Ground-state energy of soft matter in 6 dimensions with the flat-topped repulsion exp(−(r/1.34)³)

Identical classical particles lie in 6 dimensions at mean density 1, with the pair energy v(r) = exp(−(r/1.34)³). They may coincide. Bound e₀, the infimum of the energy per particle e over all periodic configurations, with any cell and any number of particles in it.

Bounds are rounded outwards (lower ones down, upper ones up). Unless stated otherwise, gaps come from the printed bounds.

Poisson summation gives, for any smooth and rapidly falling radial h,
e = [ĥ(0) − h(0)]/2 + ½ Σ n (v − h)(r) + ½ Σ m ĥ(k),
where n is the mean number of partners at distance r, m ≥ 0 is the Bragg intensity at |k| > 0 (1 for each reciprocal vector of a lattice), and transforms use exp(−2πik·x). The first term is Cohn and Kumar's bound if h ≤ v and ĥ ≥ 0. Numerically v̂(0) = 59.835, and v̂ dips to −0.20 at k = 0.77, so h = v isn't allowed. The E₆* crystal has its first Bragg shell at 1.290, and putting that at the dip would take (1.290/0.77)⁶ = 22 particles per site.

The best trial crystal from a wider scan, and four of its rivals, with each pair on a site costing v(0) = 1. Both v and e use the unrounded r, and e covers all shells, with the tail bounded.
crystal | per site | first three r (n) on other sites | v(r) | e, at most
E₆ | 25 | 2.207 (1800), 3.121 (6750), 3.822 (18000) | 0.0115, 3.27×10⁻⁶, 8.4×10⁻¹¹ | 22.355
E₆ | 26 | 2.221 (1872), 3.141 (7020), 3.847 (18720) | 0.0105, 2.54×10⁻⁶, 5.3×10⁻¹¹ | 22.356
E₆ | 24 | 2.192 (1728), 3.1 (6480), 3.796 (17280) | 0.0126, 4.22×10⁻⁶, 1.3×10⁻¹⁰ | 22.382
E₆ | 27 | 2.235 (1944), 3.161 (7290), 3.871 (19440) | 0.00965, 1.99×10⁻⁶, 3.4×10⁻¹¹ | 22.384
E₆* | 25 | 2.164 (1350), 2.65 (1800), 3.421 (10800) | 0.0148, 0.000437, 5.9×10⁻⁸ | 22.409

A certificate of degree 3. With x = 0.3πr² and y = πk²/0.3, the transform takes x, x², x³ times e⁻ˣ to 3 − y, 12 − 8y + y², 60 − 60y + 15y² − y³ times 0.3^(−3) e⁻ʸ. So
h = (0.997 + 0.17x + 0.0258x² − 0.0126x³) e⁻ˣ has
ĥ = 0.3^(−3) (1.0606 + 0.3796y − 0.1632y² + 0.0126y³) e⁻ʸ.
Interval arithmetic proves h ≤ v and ĥ ≥ 0. It's nearly tight at r = 0 (v = 1.000, h = 0.9970), r = 2.29 (v = 0.006799, h = 0.006753) and k = 0.84 (ĥ = 0.00088). With ĥ(0) = 39.281 it gives e₀ ≥ 19.1.

Higher degrees, verified in the same way, with the best of five widths. Gaps are relative to the correlation energy, 7.563, by which the upper bound undercuts the 29.918 of uncorrelated particles. The shells (uncertified) are the first with a weight over 0.001 in the relaxed optimum, the cheapest n, m ≥ 0 that obey Poisson's formula to that degree. No configuration need have them.
degree | x/πr² | r (n) | k (m) | lower bound | gap | seconds (for that width)
3 | 0.3 | 0 (20.4), 2.292 (2726) | 0.842 (161) | 19.30 | 40% | 0.04
7 | 0.3 | 0 (23.8), 2.26 (2259), 3.454 (18460) | 0.776 (92.1), 1.213 (1075) | 21.11 | 16% | 0.05
15 | 0.25 | 0 (24.5), 2.258 (2178), 3.338 (12264) | 0.767 (85.5), 1.135 (486) | 21.423 | 12% | 0.06
27 | 0.5 | 0 (24.5), 2.256 (2176), 3.332 (1.19×10⁴) | 0.767 (85.3), 1.132 (467) | 21.435 | 12% | 0.1
Degree 41 gave no better verified bound. So 21.435 ≤ e₀ ≤ 22.355.

The gap, from unrounded values, shell by shell in the best trial state:
shell | n or m | share of gap
r = 0 | 24 | 0.1%
r = 2.207 | 1800 | 7.6%
r = 3.121 | 6750 | 16.2%
k = 0.74 | 54 | 14.6%
k = 0.906 | 72 | 52.9%
k = 1.17 | 432 | 1.9%
Farther shells supply 6.7%.

The last h also proves e₀ ≥ 21.935ρ − 0.5 at every density ρ. If no two particles are closer than r₀, h ≤ v is only needed beyond it, and degree 41 gives e ≥ 21.535 for r₀ = 0.1, e ≥ 21.807 for r₀ = 0.2 and e ≥ 22.531 for r₀ = 0.3. So no configuration that keeps all particles 0.3 apart can reach e₀.